Particular solutions in a notched octagon

The vertices are A(1, 0), B(2, 0), C(4, 1), D(8, 2), E(7, 3), F(3, 4), G(1, 4) and H(0, 1), anticlockwise. Enclose the lowest eigenvalues of the continuum −∇² with hard walls.

Bounds are rounded outwards (lower ones down, upper ones up), and the relative error ε is rounded up.

In polar coordinates about a corner, with θ = 0 on the next side and continuous across the polygon, write [ν] = J_ν(1.12r) sin νθ. If ν is a multiple of 180°/angle, this vanishes on both adjacent sides. The sum u of the terms below solves −∇²u = 1.12²u exactly, and is fitted to be small on the walls. Every fit starts from an accurate finite-element estimate of the level.

corner | angle | terms | r, θ at (2.5, 2) | value there
A | 135° | −0.19[4/3] − 0.32[8/3] | 2.500, 53.1° | −0.157
B | 153.43° | −2.85[2.346] − 0.77[3.519] | 2.062, 49.4° | −0.847
C | 192.53° | 1.65[0.935] + 0.74[1.870] − 0.22[2.805] | 1.803, 132.3° | 0.517
D | 59.04° | −0.15[3.049] | 5.500, 45.0° | −0.009
E | 149.04° | 0.33[1.208] + 0.59[2.416] | 4.610, 26.6° | 0.032
F | 165.96° | 0.71[1.085] − 0.98[2.169] − 0.41[3.254] | 2.062, 76.0° | 0.340
G | 108.43° | 1.86[1.660] + 0.99[3.320] | 2.500, 55.3° | 0.932
H | 116.57° | 0.06[1.544] − 1.3[3.088] | 2.693, 66.8° | 0.197

side | u at its midpoint, corner by corner | proved bound on its size along the side
AB | −0.036 − 0.006 − 0.192 − 0.154 + 0.501 − 0.080 = 0.033 | 0.035
BC | −0.082 + 0.004 − 0.020 + 0.263 + 0.267 − 0.418 = 0.014 | 0.024
CD | 0.015 + 0.291 + 0.208 + 0.030 − 0.564 + 0.027 = 0.007 | 0.021
DE | 0.0698 − 0.0631 − 0.0347 − 0.0539 + 0.0309 + 0.0482 = −0.0028 | 0.0087
EF | 0.050 − 0.612 + 0.710 − 0.051 − 0.142 + 0.040 = −0.005 | 0.029
FG | 0.0689 − 0.2796 − 0.2056 + 0.0255 − 0.0075 + 0.4083 = 0.0100 | 0.018
GH | 0.049 + 0.961 − 0.472 + 0.034 − 0.126 − 0.444 = 0.002 | 0.029
HA | 0.378 − 0.260 + 0.006 − 0.126 − 0.331 + 0.362 = 0.029 | 0.033

On the disc of radius 1.55 about (2.5, 2), the angular mean of u is 1.005 J₀(1.12r), whose square integrates to 1.005²π×1.55²(J₀² + J₁²), with J₀ = 0.377 and J₁ = 0.580 at the rim. So ‖u‖ ≥ 1.90. Then ε = (wall maximum)√area/‖u‖ ≤ 0.035√19.5/1.90 ≤ 0.082, and Moler–Payne puts a level between 1.12²/(1 ± ε), in [1.15, 1.37]. It is λ₁, since finite elements prove λ₂ ≥ 2.33. Longer sums, with the wavenumber refitted, give:

terms | relative error ε | lower | upper | time
24 | 0.026 | 1.228 | 1.294 | 0.4 s
32 | 0.0023 | 1.2578 | 1.2637 | 0.6 s
40 | 0.00038 | 1.26027 | 1.26124 | 0.8 s
48 | 3.6×10⁻⁵ | 1.260710 | 1.260801 | 1.0 s

With one corner left out and all 40 terms placed at the others, ε is 0.040 without C (ν = 0.935), 0.029 without F (ν = 1.085), 0.018 without B (ν = 1.173), 0.011 without A (ν = 4/3), 0.0089 without H (ν = 1.544), 0.0078 without G (ν = 1.660), 0.0019 without E (ν = 1.208) and 0.00040 without D (ν = 3.049).

Higher levels are enclosed in the same way, and numbered by finite-element bounds on their neighbours.

level | the one before ≤ | the next ≥ | ε, 48 terms | enclosure
2 | 1.27 | 3.38 | 0.00038 | 2.3564 to 2.3583
3 | 2.36 | 3.83 | 0.00054 | 3.4265 to 3.4303
4 | 3.43 | 4.96 | 0.00067 | 3.8877 to 3.8931